The best order of 4 unequal ions in a linear harmonic trap

4 classical particles move on the x axis: 1 of kind A (charge q = 1, trap energy 2x²), 1 of kind B (charge q = 2, trap energy x²), 1 of kind C (charge q = 2, trap energy 2x²) and 1 of kind D (charge q = 4, trap energy 1.5x²). A pair at distance r adds qq′/r. Find the order in the ground state, and enclose its energy E₀.

Bounds, including the cost of other orders, are rounded outwards (lower ones down, upper ones up), and the closest rival's energy down and its slack up. Percentages come from the printed bounds.

Clusters first. Write each trap energy as kx²/2. The k total 13, so Lagrange's identity bounds the trap energy below by Σ_pairs kk′r²/26, and each pair can be minimized alone.
pair | number | energy | best r | minimum
AB | 1 | (4/13)r² + 2/r | 1.481 | 2.0253
AC | 1 | (8/13)r² + 2/r | 1.176 | 2.5517
AD | 1 | (6/13)r² + 4/r | 1.63 | 3.6802
BC | 1 | (4/13)r² + 4/r | 1.866 | 3.2150
BD | 1 | (3/13)r² + 8/r | 2.588 | 4.6368
CD | 1 | (6/13)r² + 8/r | 2.054 | 5.8420
So E₀ ≥ 21.95. The sum of a triple's three such pair energies has the minimum (certified as below) BAC 8.027 (×1), BAD 10.427 (×1), CAD 12.368 (×1), BCD 14.236 (×1). Each pair lies in 2 triples, and dividing the total by 2 gives E₀ ≥ 22.52.

In a fixed order each pair energy is convex in x′ − x, so it lies above its tangent at trial positions, a constant force qq′/r². The particles then decouple. With G the net force on one from the others, minimizing kx²/2 − Gx gives E ≥ E_trial − Σ (kx − G)²/(2k) for that whole order. Take BCAD at −1.82, −0.55, 0.27, 1.59. For each later particle, a row gives the distance, the pair energy and the force on that particle.
B₁ | 1.27, 3.1496, 2.48 | 2.09, 0.9569, 0.458 | 3.41, 2.346, 0.688
C₂ | 0.82, 2.439, 2.974 | 2.14, 3.7383, 1.747
A₃ | 1.32, 3.0303, 2.296
particle | G | kx | slack
B₁ | −3.626 | −3.64 | 4.9×10⁻⁵
C₂ | −2.241 | −2.2 | 0.00021
A₃ | 1.136 | 1.08 | 0.00039
D₄ | 4.731 | 4.77 | 0.00025
The rows' pair energies sum to 6.4525 + 6.1773 + 3.0303, and the trap adds 7.8554. The minimum for BCAD is therefore in [23.5146, 23.5156].

trial for BCAD | lower | upper | gap/E₀
equal spacing 1.1 from −1.75, matched to the equilibrium | 21.5 | 24.0 | 11%
equilibrium rounded to 0.1 | 23.33 | 23.56 | 0.98%
equilibrium rounded to 0.01 | 23.51465 | 23.51559 | 0.0040%
equilibrium rounded to 0.001 | 23.5153974 | 23.5154005 | 1.3×10⁻⁵%
Measured from the final upper bound, the cluster bounds leave 6.7% and 4.2%.

The closest rival, BACD, taken at −1.7, −0.6, 0.2, 1.7, has the unbalanced forces −0.053, 0.172, −0.123, −0.096, so it can't go below its energy less its slack, 23.873 − 0.008 = 23.865. Certifying all 12 orders (up to reflection) at their equilibria, in interval arithmetic, took 0.01 s.
rank | order | spacings | E, at least
1 | BCAD | 1.27, 0.82, 1.31 | 23.5153998
2 | BACD | 1.11, 0.79, 1.49 | 23.871
3 | CBAD | 0.98, 0.79, 1.30 | 25.80
4 | CABD | 0.87, 0.78, 1.43 | 25.88
5 | BDAC | 1.47, 1.05, 0.89 | 26.35
6 | BADC | 1.13, 0.98, 1.24 | 27.24
7 | ABCD | 0.69, 0.97, 1.48 | 27.25
8 | ACBD | 0.73, 0.97, 1.42 | 27.40
9 | ACDB | 0.74, 1.26, 1.46 | 27.94
10 | ADCB | 0.90, 1.25, 1.25 | 28.18
11 | ADBC | 0.88, 1.23, 0.95 | 30.84
12 | ABDC | 0.66, 1.21, 1.21 | 31.09
The first equilibrium's energy is at most 23.5153999. So 23.5153998 ≤ E₀ ≤ 23.5153999, and the ground state is BCAD. Any inequivalent order costs at least 0.35 more, about 1.5% of E₀.